Sums of squares for a spin-½ chain with XIZ, XXZ and Z terms

Each site n ∈ ℤ has a spin ½, with Pauli matrices Xₙ, Yₙ, Zₙ, and

H = Σₙ [−XₙZₙ₊₂ + 0.5 XₙXₙ₊₁Zₙ₊₂ + Zₙ].

Bound the ground-state energy per site, e, by writing H as a constant plus squares.

Bounds are rounded outwards (lower ones down, upper ones up). Gaps come from the printed numbers.

Term by term, e ≥ −2.5. Anticommuting terms do better, with a term shared among its translates where that helps: (−X₁Z₃ + Z₁)² = 2 and ((1/6)X₁X₂Z₃ + (1/6)X₂X₃Z₄ + (1/6)X₃X₄Z₅)² = 1/12, so e ≥ −√2 − √(1/12) ≥ −1.703.

A square A†A has a nonnegative mean, and a Pauli string's lies in [−1, 1]. Write ≃ for equality once summed over translates.
A = 11 + 3X₃ + 7Z₃ − 3X₁Z₃ − 4X₃Z₅ + X₃X₄Z₅ has A†A = 205 − 42X₁ + 66X₃ + 154Z₃ − 8X₄ − 24Z₅ + 6X₄Z₅ − 66X₁Z₃ − 88X₃Z₅ + 22X₃X₄Z₅ ≃ 205 + 16X₁ + 130Z₁ + 6X₁Z₂ − 154X₁Z₃ + 22X₁X₂Z₃.
B = 8 − X₃ + 5Z₃ − 2X₁Z₃ + 4X₂X₃Z₄ + 4X₃X₄Z₅ has B†B = 126 − 20X₁ − 16X₃ + 80Z₃ − 8X₄Z₅ − 32X₁Z₃ − 8X₂Z₄ + 64X₂X₃Z₄ + 64X₃X₄Z₅ ≃ 126 − 36X₁ + 80Z₁ − 8X₁Z₂ − 40X₁Z₃ + 128X₁X₂Z₃.
The summand of H is then ≃ 0.00573 A†A + 0.0029 B†B − 1.54005 + 0.01272 X₁ + 0.0231 Z₁ − 0.01118 X₁Z₂ − 0.00158 X₁Z₃ + 0.00274 X₁X₂Z₃, so e ≥ −1.59137, after subtracting the sizes of the leftover strings.

A better choice:
C = 11 − 7X₁ + 9iY₁ + 11Z₁ + 3Z₂ − 8X₁Z₃ has C†C = 445 + 44X₁ + 368Z₁ + 66Z₂ + 112Z₃ − 42X₁Z₂ + 66Z₁Z₂ − 176X₁Z₃ + 144Z₁Z₃ − 48X₁Z₂Z₃ ≃ 445 + 44X₁ + 546Z₁ − 42X₁Z₂ + 66Z₁Z₂ − 176X₁Z₃ + 144Z₁Z₃ − 48X₁Z₂Z₃.
D = 11 − iY₁ + 2X₃ + 6Z₃ − 4X₁Z₃ − 2X₃Z₅ + 2X₂X₃Z₄ + 2X₃X₄Z₅ has D†D = 190 − 48X₁ + 44X₃ + 132Z₃ − 8X₄ − 8Z₅ + 8X₄Z₅ − 88X₁Z₃ − 8Z₁Z₃ + 8X₂Z₄ − 44X₃Z₅ + 44X₂X₃Z₄ + 44X₃X₄Z₅ − 8X₂Z₄Z₅ ≃ 190 − 12X₁ + 124Z₁ + 8X₁Z₂ − 124X₁Z₃ − 8Z₁Z₃ + 88X₁X₂Z₃ − 8X₁Z₃Z₄.
E = 11 − 2iY₁ + 5X₃ + 6Z₃ − 3Z₄ − 6X₁Z₃ − 5X₃Z₅ has E†E = 256 − 72X₁ + 110X₃ + 132Z₃ − 66Z₄ − 50Z₅ − 30X₃Z₄ − 36Z₃Z₄ − 132X₁Z₃ − 24Z₁Z₃ − 110X₃Z₅ + 30X₃Z₄Z₅ + 36X₁Z₃Z₄ ≃ 256 + 38X₁ + 16Z₁ − 30X₁Z₂ − 36Z₁Z₂ − 242X₁Z₃ − 24Z₁Z₃ + 30X₁Z₂Z₃ + 36X₁Z₃Z₄.
The summand of H is then ≃ 0.00052 C†C + 0.00568 D†D + 0.00085 E†E − 1.5282 + 0.01298 X₁ − 0.00184 Z₁ + 0.0019 X₁Z₂ − 0.00372 Z₁Z₂ + 0.00154 X₁Z₃ − 0.00904 Z₁Z₃ + 0.00016 X₁X₂Z₃ − 0.00054 X₁Z₂Z₃ + 0.01484 X₁Z₃Z₄, so e ≥ −1.57476, after subtracting the sizes of the leftover strings.

Matrix-product states of bond dimension χ give e ≤ −1.459 (χ = 2), −1.4927 (χ = 4) and −1.4928 (χ = 8 to 32). From its unrounded means, the best has ⟨C†C⟩ = 22.95, ⟨D†D⟩ = 5.45 and ⟨E†E⟩ = 12.1. With their weights these contribute 0.0119 + 0.0310 + 0.0103 = 0.0532 to its excess of about 0.0820 over −1.57476, and the leftover strings the rest. The best product state found has −1.4243, which puts the correlation energy at about 0.0685. Gaps to −1.4928 below are fractions of that.

A semidefinite program finds the best squares built from all strings, of limited length, in a window of sites, with leftover terms of H bounded by their size:

most factors | most sites spanned | window | strings | e ≥ | gap | time
1 | 1 | 4 | 13 | −1.915 | 616% | 0.02 s
1 | 1 | 12 | 37 | −1.868 | 548% | 0.04 s
2 | 2 | 4 | 40 | −1.612 | 174% | 0.03 s
2 | 2 | 10 | 112 | −1.548 | 81% | 0.4 s
2 | 3 | 6 | 100 | −1.503 | 15% | 0.2 s
3 | 3 | 4 | 112 | −1.612 | 174% | 0.1 s
3 | 3 | 6 | 208 | −1.5020 | 13% | 3 s
2 | 3 | 10 | 184 | −1.4945 | 2.5% | 2 s

So −1.4945 ≤ e ≤ −1.4928. The lower bound comes from the row (2, 3, 10), by a separate certificate that is not printed. The row (2, 3, 6) falls from −1.503 to −1.504 when the squares may not use Xₙ anywhere, −1.504 without Yₙ, −1.504 without XₙYₙ₊₂, −1.504 without XₙXₙ₊₂, −1.504 without YₙZₙ₊₂, −1.504 without Zₙ, −1.504 without ZₙZₙ₊₂ and −1.504 without XₙZₙ₊₂. Other strings, which it uses no more than these, were not tested.

uncertified mean | best row's optimum | trial state
XₙZₙ₊₂ | 0.560 | 0.557
XₙXₙ₊₁Zₙ₊₂ | −0.355 | −0.351
Zₙ | −0.756 | −0.761
Xₙ | −0.575 | −0.577
XₙZₙ₊₁ | 0.424 | 0.428
ZₙZₙ₊₁ | 0.589 | 0.595
ZₙZₙ₊₂ | 0.520 | 0.527
XₙZₙ₊₁Zₙ₊₂ | −0.405 | −0.406
XₙZₙ₊₂Zₙ₊₃ | −0.447 | −0.444